Critical couplings of the tail 1/r⁶ + 4/r¹⁰ outside a hard core, from Birman–Schwinger traces

In the continuum in three dimensions, H = −∇² − g v(r) (ħ = 1, mass ½), with v(r) = 1/r⁶ + 4/r¹⁰ outside a hard core at r = 1, where the wavefunction vanishes. Bound states with ℓ = 3 appear at couplings g₁ < g₂ < …. Bound the first two from the sums Tₙ = Σⱼ gⱼ⁻ⁿ, then repeat for ℓ = 4 and for ℓ = 5.

Bounds are rounded outwards (lower ones down, upper ones up). Percentages come from the printed numbers.

At zero energy the decaying radial function is f/r⁴, with f″ − 6f′/r = −g v f and f(∞) = 1. It fits the core when the Jost function D(g) = f(1) vanishes. In f = Σ(−g)ⁿfₙ, with f₀ = 1, the step from v fₙ to fₙ₊₁ turns r^(−p) into r^(2−p)/((p − 2)(p + 5)). With D = Σ(−g)ⁿdₙ:

v f₀ = 1/r⁶ + 4/r¹⁰
f₁ = 1/(44r⁴) + 1/(30r⁸)
d₁ = 1/44 + 1/30 = 37/660 ≈ 0.05606061
v f₁ = 1/(44r¹⁰) + 41/(330r¹⁴) + 2/(15r¹⁸)
f₂ = 1/(5280r⁸) + 41/(75240r¹²) + 1/(2760r¹⁶)
d₂ = 1/5280 + 41/75240 + 1/2760 = 7591/6922080 ≈ 0.001096636
d₃ = 55547/5038070400, d₄ ≈ 6.776620×10⁻⁸, d₅ ≈ 2.814978×10⁻¹⁰, d₆ ≈ 8.440211×10⁻¹³

Decimals are shown rounded, and later steps use unrounded values. D is the determinant Π(1 − g/gⱼ) of a positive kernel, so T₁ = d₁, T₂ = d₁T₁ − 2d₂, and so on by Newton's identities:

T₂ = 1369/435600 − 7591/3461040 = 45187/47589300 ≈ 0.0009495202
T₃ = 1671919/31408938000 − 280867/4568572800 + 55547/1679356800 = 238573/9608655375 ≈ 0.00002482897
T₄ ≈ 1.3919270×10⁻⁶ − 1.0412777×10⁻⁶ + 6.180935×10⁻⁷ − 2.710648×10⁻⁷ ≈ 6.976780×10⁻⁷
T₅ ≈ 1.996128×10⁻⁸, T₆ ≈ 5.740650×10⁻¹⁰

Positivity means Tₙ^(−1/n) < g₁ < Tₙ₋₁/Tₙ. By Bonferroni's inequalities, the first zero of D cut off at order n is a lower bound for odd n and an upper one for even n. A validated node count gives 34.69342 < g₁ < 34.69343, and brackets give each printed bound's relative error, from the middle of that interval.

n | Tₙ^(−1/n) | Tₙ₋₁/Tₙ | zero at order n
1 | 17.8 (49%) | none | 17.8 (49%)
2 | 32.4 (6.6%) | 59.1 (70%) | none
3 | 34.27 (1.2%) | 38.3 (10%) | 30.3 (13%)
4 | 34.600 (0.27%) | 35.59 (2.6%) | 36.4 (4.9%)
5 | 34.670 (0.068%) | 34.96 (0.77%) | 34.56 (0.38%)
6 | 34.6875 (0.017%) | 34.772 (0.23%) | 34.705 (0.033%)

Four traces also define a 2×2 Ritz problem, (T₁ − gT₂)(T₃ − gT₄) = (T₂ − gT₃)², or g² − 337.8878g + 10663.78 = 0. Its roots G₁ ≈ 35.2343 and G₂ ≈ 302.65 give g₁ ≤ 35.24, 1.6 times closer than T₃/T₄, and g₂ ≤ 303. Taking G₂⁻⁴ ≈ 1.19×10⁻¹⁰ out of T₄ raises that trace's bound from 34.6008 to g₁ ≥ 34.6022, which removes 1.5% of its error. Taking G₁⁻² ≈ 0.00080551 out of T₂ gives g₂ ≥ 83, which is 24% below the node count's g₂ ≈ 109.57.

For ℓ = 4, the divisor is (p − 2)(p + 7):
v f₀ = 1/r⁶ + 4/r¹⁰
f₁ = 1/(52r⁴) + 1/(34r⁸)
d₁ = 1/52 + 1/34 = 43/884 ≈ 0.04864253
v f₁ = 1/(52r¹⁰) + 47/(442r¹⁴) + 2/(17r¹⁸)
f₂ = 1/(7072r⁸) + 47/(111384r¹²) + 1/(3400r¹⁶)
d₂ = 1/7072 + 47/111384 + 1/3400 = 9551/11138400 ≈ 0.0008574840
d₃ ≈ 7.932694×10⁻⁶, d₄ ≈ 4.546982×10⁻⁸
T₂ = 1849/781456 − 9551/5569200 = 200351/307698300 ≈ 0.0006511281
T₃ = 8615093/272005297200 − 410693/9846345600 + 187907/7895888000 ≈ 0.00001376041
T₄ ≈ 6.6934106×10⁻⁷ − 5.5833191×10⁻⁷ + 3.8586636×10⁻⁷ − 1.8187929×10⁻⁷ ≈ 3.149962×10⁻⁷
Then g² − 403.8590g + 15575.22 = 0, so 42.21 ≤ g₁ ≤ 43.19 and, from T₂, 93 ≤ g₂ ≤ 361.

For ℓ = 5, the divisor is (p − 2)(p + 9):
v f₀ = 1/r⁶ + 4/r¹⁰
f₁ = 1/(60r⁴) + 1/(38r⁸)
d₁ = 1/60 + 1/38 = 49/1140 ≈ 0.04298246
v f₁ = 1/(60r¹⁰) + 53/(570r¹⁴) + 2/(19r¹⁸)
f₂ = 1/(9120r⁸) + 53/(157320r¹²) + 1/(4104r¹⁶)
d₂ = 1/9120 + 53/157320 + 1/4104 = 1303/1887840 ≈ 0.0006902068
d₃ ≈ 5.919213×10⁻⁶, d₄ ≈ 3.181828×10⁻⁸
T₂ = 2401/1299600 − 1303/943920 = 10471/22418100 ≈ 0.0004670779
T₃ = 513079/25556634000 − 63847/2152137600 + 436477/24579676800 ≈ 8.167012×10⁻⁶
T₄ ≈ 3.510382×10⁻⁷ − 3.223804×10⁻⁷ + 2.544223×10⁻⁷ − 1.272731×10⁻⁷ ≈ 1.558070×10⁻⁷
Then g² − 474.5413g + 21876.46 = 0, so 50.33 ≤ g₁ ≤ 51.8 and, from T₂, 103 ≤ g₂ ≤ 423.

In these two cases node counts give g₁ ≈ 42.361 and 50.561, and g₂ ≈ 124.87 and 140.60, so g₂/g₁ goes from 3.16 to 2.95 and 2.78. Bargmann's 1/T₁ now falls short of g₁ by 51% and 54%, and T₂^(−1/2) by 7.5% and 8.5%. Since 51.8 < 83, the first ℓ = 5 level binds before the second ℓ = 3 level.